Where Temple's bound loses for ¹Σg⁺, ³Σu⁺ and ¹Σu⁺ in Li₄¹⁰⁺ (line with spacings R, 2R and R, R = 0.8 bohr)

Two electrons move in the continuum around fixed nuclei: Li(1), Li(2), Li(3) and Li(4) lie on a line in that order, with spacings R, 2R and R, where R = 0.8. In atomic units Ĥ = h₁ + h₂ + 1/r₁₂, with h = −∇²/2 − 3/r_Li(1) − 3/r_Li(2) − 3/r_Li(3) − 3/r_Li(4). Energies omit the nuclear repulsion, 2·9/0.8 + 9/1.6 + 2·9/2.4 + 9/3.2 = 38.4375. The point group is D∞h, of whose rotations about the z axis only multiples of 45° are used to sort the states. In each of the sectors ¹Σg⁺ (totally symmetric), ³Σu⁺ (transforming like z) and ¹Σu⁺, the levels are E₀ ≤ E₁ ≤ …, with each multiplet counted once. How is a trial function's residual spread over kinetic energy, and what does weighting it gain?

Bounds are rounded outwards (lower ones and ρ down, upper ones up), and gaps and percentages come from the printed numbers. Gaps, w and w·m are rounded up, and shares of ‖r‖² down.

Certified lower bounds on the levels of h include −11.884 (1σg), −11.754 (1σu), −9.123 (2σg) and −8.674 (2σu). Their sums bound the levels of Ĥ, as the repulsion is positive. Bazley's projection, 1/r₁₂ ≥ (Q r₁₂ Q)⁻¹ with Q spanned by the pairs of 28 orbitals, restores part of it:

sector | some low configurations without repulsion | Bazley's E₀ ≥ | Bazley's E₁ ≥
¹Σg⁺ | (1σg)² −23.768, (1σu)² −23.508, 1σg 2σg −21.007 | −23.173 | −22.087
³Σu⁺ | 1σg 1σu −23.638, 1σu 2σg −20.877, 1σg 2σu −20.558 | −23.159 | −20.270
¹Σu⁺ | 1σg 1σu −23.638, 1σu 2σg −20.877, 1σg 2σu −20.558 | −22.108 | −20.287

For a normalized ψ of K symmetrized correlated Gaussians, λ = ⟨Ĥ⟩ is an upper bound and r = (Ĥ − λ)ψ is the residual. If λ < ρ ≤ E₁, then (Ĥ − E₀)(Ĥ − ρ) ≥ 0, which gives Temple's E₀ ≥ λ − ‖r‖²/(ρ − λ). Even with half its kinetic energy, h is certified to stay above −21. So with T the electrons' kinetic energy and any s > 0, Ĥ + c ≥ (T + s)/2 for c = 42 + s/2. Dividing the product by Ĥ + c discounts the residual's short wavelengths, and gives the weighted bound E₀ ≥ λ − μ(ρ + c)/(ρ − λ) for a certified μ ≥ 2⟨r|(T + s)⁻¹|r⟩. Both norms are rounded up far enough to cover the rounding of λ.

Both norms come from m(t) = ⟨r|exp(−tT)|r⟩, in which kinetic energies above about 1/t are damped: ‖r‖² = m(0), and μ must be at least 2∫exp(−st)m(t)dt over t > 0. That integrand is convex, so trapezoids overestimate it, and any μ ≥ Σ w·m will do. The weight w is exp(−st) times the lengths of the intervals beside t, with 2/s for the unbounded one. Each sector's first table has m for several bases, and that sum for the largest, all rounded up. Its second compares some smaller bases' gaps with their error, estimated by the height δ of their λ above the best one.

¹Σg⁺ has ρ = −22.087, s = 10 and c = 47:

t | m, K = 16 | m, K = 64 | m, K = 256 | w | w·m
0 | 16.7 | 4.04 | 0.554 | 1.00×10⁻⁶ | 5.54×10⁻⁷
1×10⁻⁶ | not computed | not computed | 0.0358 | 5.00×10⁻⁶ | 1.79×10⁻⁷
5×10⁻⁶ | not computed | not computed | 0.0123 | 1.90×10⁻⁵ | 2.34×10⁻⁷
2×10⁻⁵ | not computed | 0.782 | 0.00467 | 9.50×10⁻⁵ | 4.44×10⁻⁷
0.0001 | 6.12 | 0.268 | 0.00154 | 0.000480 | 7.40×10⁻⁷
0.0005 | 2.42 | 0.0724 | 0.000475 | 0.00190 | 9.03×10⁻⁷
0.002 | 1.09 | 0.0222 | 0.000166 | 0.00932 | 1.55×10⁻⁶
0.01 | 0.272 | 0.00542 | 3.76×10⁻⁵ | 0.0435 | 1.64×10⁻⁶
0.05 | 0.0417 | 0.000685 | 4.80×10⁻⁶ | 0.116 | 5.57×10⁻⁷
0.2 | 0.00588 | 7.11×10⁻⁵ | 6.02×10⁻⁷ | 0.0474 | 2.86×10⁻⁸

The sum is at most 6.83×10⁻⁶. With μ = 6.83×10⁻⁶ and λ = −23.161777 the gap is 6.83×10⁻⁶·24.913/1.074777 ≤ 0.000159, against Temple's 0.554/1.074777 ≤ 0.516. So E₀ ∈ [−23.161936, −23.161777].

K | λ | δ | ‖r‖² | μ | Temple gap/δ | weighted gap/δ
2 | −22.420 | 0.742 | 58.2 | 1.27 | 236 | 128
4 | −22.890 | 0.272 | 45.1 | 0.431 | 206 | 49
8 | −23.082 | 0.0798 | 32.5 | 0.147 | 409 | 46
16 | −23.142 | 0.0198 | 16.7 | 0.0364 | 799 | 43

³Σu⁺ has ρ = −20.27, s = 10 and c = 47:

t | m, K = 16 | m, K = 64 | m, K = 256 | w | w·m
0 | 13.7 | 3.25 | 0.519 | 1.00×10⁻⁶ | 5.19×10⁻⁷
1×10⁻⁶ | not computed | not computed | 0.0250 | 5.00×10⁻⁶ | 1.25×10⁻⁷
5×10⁻⁶ | not computed | not computed | 0.00786 | 1.90×10⁻⁵ | 1.50×10⁻⁷
2×10⁻⁵ | not computed | 0.353 | 0.00269 | 9.50×10⁻⁵ | 2.56×10⁻⁷
0.0001 | 4.28 | 0.105 | 0.000896 | 0.000480 | 4.31×10⁻⁷
0.0005 | 1.91 | 0.0292 | 0.000298 | 0.00190 | 5.67×10⁻⁷
0.002 | 0.863 | 0.0105 | 0.000101 | 0.00932 | 9.42×10⁻⁷
0.01 | 0.197 | 0.00288 | 2.07×10⁻⁵ | 0.0435 | 9.01×10⁻⁷
0.05 | 0.0356 | 0.000357 | 2.14×10⁻⁶ | 0.116 | 2.49×10⁻⁷
0.2 | 0.00497 | 3.46×10⁻⁵ | 1.69×10⁻⁷ | 0.0474 | 8.02×10⁻⁹

The sum is at most 4.15×10⁻⁶. With μ = 4.15×10⁻⁶ and λ = −23.1494428 the gap is 4.15×10⁻⁶·26.73/2.8794428 ≤ 0.0000386, against Temple's 0.519/2.8794428 ≤ 0.181. So E₀ ∈ [−23.1494814, −23.1494428].

K | λ | δ | ‖r‖² | μ | Temple gap/δ | weighted gap/δ
4 | −22.888 | 0.261 | 45.0 | 0.427 | 66 | 17
8 | −23.079 | 0.0704 | 32.4 | 0.143 | 164 | 19
16 | −23.135 | 0.0144 | 13.7 | 0.0280 | 332 | 18
32 | −23.1475 | 0.00194 | 8.63 | 0.00446 | 1546 | 21
64 | −23.14926 | 0.000183 | 3.25 | 0.000472 | 6168 | 24

¹Σu⁺ has ρ = −20.287, s = 10 and c = 47:

t | m, K = 16 | m, K = 64 | m, K = 256 | w | w·m
0 | 20.2 | 4.50 | 0.594 | 1.00×10⁻⁶ | 5.94×10⁻⁷
1×10⁻⁶ | not computed | not computed | 0.0563 | 5.00×10⁻⁶ | 2.82×10⁻⁷
5×10⁻⁶ | not computed | not computed | 0.0191 | 1.90×10⁻⁵ | 3.63×10⁻⁷
2×10⁻⁵ | not computed | 0.901 | 0.00703 | 9.50×10⁻⁵ | 6.68×10⁻⁷
0.0001 | 9.61 | 0.310 | 0.00246 | 0.000480 | 1.19×10⁻⁶
0.0005 | 4.07 | 0.0866 | 0.000737 | 0.00190 | 1.41×10⁻⁶
0.002 | 1.38 | 0.0288 | 0.000246 | 0.00932 | 2.30×10⁻⁶
0.01 | 0.323 | 0.00724 | 5.41×10⁻⁵ | 0.0435 | 2.36×10⁻⁶
0.05 | 0.0478 | 0.000902 | 5.72×10⁻⁶ | 0.116 | 6.64×10⁻⁷
0.2 | 0.00475 | 9.26×10⁻⁵ | 4.80×10⁻⁷ | 0.0474 | 2.28×10⁻⁸

The sum is at most 9.86×10⁻⁶. With μ = 9.86×10⁻⁶ and λ = −21.930296 the gap is 9.86×10⁻⁶·26.713/1.643296 ≤ 0.000161, against Temple's 0.594/1.643296 ≤ 0.362. So E₀ ∈ [−21.930457, −21.930296].

K | λ | δ | ‖r‖² | μ | Temple gap/δ | weighted gap/δ
1 | −20.447 | 1.48 | 51.7 | 1.85 | 218 | 209
2 | −21.186 | 0.744 | 54.9 | 1.26 | 82 | 50
4 | −21.671 | 0.259 | 43.6 | 0.423 | 122 | 32
8 | −21.845 | 0.0853 | 31.2 | 0.155 | 235 | 31
16 | −21.907 | 0.0233 | 20.2 | 0.0471 | 535 | 33

At most 2.72 m(t) of ‖r‖² can lie at kinetic energies T < 1/t, so the rest lies higher. That share is shown for the largest basis, using a lower bound on its ‖r‖². The table also gives the factors by which the error and the two norms fall as K grows, and the enclosure's width relative to the ionization energy (the ion's ground energy, from a separate trial function, less this level's upper bound: −11.881 + 23.161 = 11.280 for ¹Σg⁺, −11.881 + 23.149 = 11.268 for ³Σu⁺, −11.881 + 21.930 = 10.049 for ¹Σu⁺).

sector | share of ‖r‖² | K | δ falls by | μ by | ‖r‖² by | width | seconds for the largest basis
¹Σg⁺ | 1 − 2.72·0.0358/0.553 ≥ 82% at T > 1000000 | 4 → 16 | 14 | 12 | 2.7 | 0.0014% | 82
³Σu⁺ | 1 − 2.72·0.0250/0.517 ≥ 86% at T > 1000000 | 16 → 64 | 79 | 59 | 4.2 | 0.00034% | 78
¹Σu⁺ | 1 − 2.72·0.0563/0.593 ≥ 74% at T > 1000000 | 4 → 16 | 11 | 9.0 | 2.2 | 0.0016% | 77